Lehmann's bounds on two ¹A′ levels of LiHeH⁴⁺ (triangle with sides R and 3R/2 at 120°, R = 1.25 bohr)

Two electrons move in the continuum around fixed nuclei: He is a distance R from Li and H is 3R/2 from it, at an angle of 120°, where R = 1.25. In atomic units Ĥ = h₁ + h₂ + 1/r₁₂, with h = −∇²/2 − 2/r_He − 3/r_Li − 1/r_H. Energies omit the nuclear repulsion, 6/1.25 + 3/1.875 + 2/2.724 ≈ 7.134. The point group is Cs, with He at (1.03, 0, 0), Li at (−0.18, −0.33, 0) and H at (−1.51, 0.99, 0). In the sector ¹A′ (totally symmetric), the levels are E₀ ≤ E₁ ≤ …, with each multiplet counted once. Enclose the lowest few together.

Energy bounds are rounded outwards (lower ones and ρ down, upper ones up), and certified gaps are rounded up. The height above E₀ and its percentage come from the printed bounds.

The states of h below −1.34 are counted by the eigenvalues above 1 of its Birman–Schwinger kernel. Expanding that in 1518 Sturmians, with a bound on the rest, shows that eigenvalue number 15 is at most 0.972, so there are only 14: 10×a′ + 4×a″. Gaussian orbitals |i⟩ approximate those, and 6×a′ + 2×a″ more allow for correlation. Bounds on their residuals prove h ≥ Σ eᵢ|i⟩⟨i| − 1.34(1 − P), where P projects on all 22. These are the main ones used below, with their radius about the centre of charge, their mean inverse distance from each kind of centre (which shows where they sit) and their e:

orbital | √⟨r²⟩ | ⟨1/r_He⟩ | ⟨1/r_Li⟩ | ⟨1/r_H⟩ | e
1a′ | 0.676 | 0.90 | 2.90 | 0.52 | −6.700
2a′ | 1.19 | 2.10 | 1.06 | 0.40 | −4.425
3a′ | 1.48 | 0.61 | 0.86 | 0.88 | −3.061
4a′ | 1.8 | 0.59 | 0.86 | 0.60 | −2.618
5a′ | 2.0 | 0.71 | 0.63 | 0.59 | −2.091
6a′ | 1.9 | 0.67 | 0.70 | 0.62 | −2.052

Without repulsion a configuration has its bare energy, the sum of its e. A state with an electron outside P is only known to lie above −6.700 − 1.34 = −8.040, a ceiling on every bound from these orbitals. Bazley's projection restores part of the repulsion: by Cauchy–Schwarz, 1/r₁₂ is at least the operator that is (Q r₁₂ Q)⁻¹ on a set Q of configurations and 0 elsewhere, so that replacement lowers every level.

Alone in Q, a configuration is lifted by 1/⟨r₁₂⟩, which is less than its true ⟨1/r₁₂⟩, while the others stay at their bare energies. The lowest few are:

sector | configuration | bare | ⟨r₁₂⟩ | bare + 1/⟨r₁₂⟩ | ⟨1/r₁₂⟩
¹A′ | (1a′)² | −6.700 − 6.700 = −13.400 | 0.7611 | −12.09 | 1.81
¹A′ | 1a′ 2a′ | −6.700 − 4.425 = −11.125 | 1.216 | −10.30 | 1.12
¹A′ | 1a′ 3a′ | −6.700 − 3.061 = −9.761 | 1.497 | −9.09 | 0.879
¹A′ | 1a′ 4a′ | −6.700 − 2.618 = −9.318 | 1.630 | −8.70 | 0.839
¹A′ | (2a′)² | −4.425 − 4.425 = −8.850 | 1.077 | −7.92 | 1.31
¹A′ | 1a′ 5a′ | −6.700 − 2.091 = −8.791 | 1.958 | −8.28 | 0.625
¹A′ | 1a′ 6a′ | −6.700 − 2.052 = −8.752 | 1.884 | −8.22 | 0.712

That projection supplies a ρ ≤ Eₙ. Take the lowest n Ritz functions ψ of K correlated Gaussians, with upper bounds λ and residuals r = (Ĥ − λ)ψ. If their matrix of (Ĥ − x)(Ĥ − ρ) has k negative eigenvalues, then at least k levels lie between x and ρ, so Eₙ₋ₖ > x. That is Lehmann's bound. Even with half its kinetic energy, h is certified to stay above −12.1. So with T the electrons' kinetic energy and any s > 0, Ĥ + c ≥ (T + s)/2 for c = 24.2 + s/2. Dividing the product by Ĥ + c gives a weighted bound, in which (ρ + c)μ takes the place of ‖r‖² when x is near λ, for a certified μ ≥ 2⟨r|(T + s)⁻¹|r⟩. For comparison, "one by one" estimates the gap from applying that to single functions from the top down, each taking as its ρ the better of the result for the level above and Bazley's bound on it.

¹A′ has 16·17/2 (a′⊗a′) + 6·7/2 (a″⊗a″) = 157 configurations. With Q made from the lowest orbitals:

orbitals | size of Q | E₀ ≥ | E₁ ≥ | E₂ ≥
1 | 1 | −12.087 | −11.125 | −9.761
2 | 3 | −12.052 | −10.239 | −9.761
3 | 6 | −12.043 | −10.239 | −9.318
4 | 7 | −12.039 | −10.238 | −9.318
6 | 16 | −12.016 | −10.233 | −9.083
9 | 31 | −12.007 | −10.202 | −9.077
14 | 65 | −11.995 | −10.201 | −9.050
18 | 106 | −11.983 | −10.178 | −9.046
22 | 157 | −11.887 | −10.116 | −9.011

Take n = 2, ρ = −9.011, s = 5 and c = 26.7. In brackets is each Ritz value's gap to its weighted lower bound, with both rounded outwards:

K | λ₀ | λ₁ | seconds
8 | −11.693 (1.079) | −9.939 (2.653) | 0.2
16 | −11.750 (0.212) | −10.010 (0.997) | 0.4
32 | −11.761 (0.049) | −10.037 (0.199) | 0.9
64 | −11.7646 (0.0072) | −10.042 (0.029) | 2.4
128 | −11.76508 (0.00086) | −10.0427 (0.0036) | 8.0
256 | −11.765134 (0.000090) | −10.04282 (0.00044) | 30

At K = 256, the certified gaps compare with the estimates from the matrix's diagonal alone:

level | ‖r‖²/(ρ − λ) | unweighted gap | μ(ρ + c)/(ρ − λ) | weighted gap | one by one
E₀ | 0.527/2.754134 ≈ 0.19 | 0.20 | 1.40×10⁻⁵·17.689/2.754134 ≈ 9.0×10⁻⁵ | 0.000090 | 0.00014
E₁ | 0.547/1.03182 ≈ 0.53 | 0.53 | 2.51×10⁻⁵·17.689/1.03182 ≈ 0.00043 | 0.00044 | 0.00043

level | leading configurations (uncertified) | best enclosure | height above E₀
E₀ | (1a′)² 94% | [−11.765224, −11.765134] | —
E₁ | 1a′ 2a′ 93% | [−10.04326, −10.04282] | [1.721874, 1.722404] (±0.015%)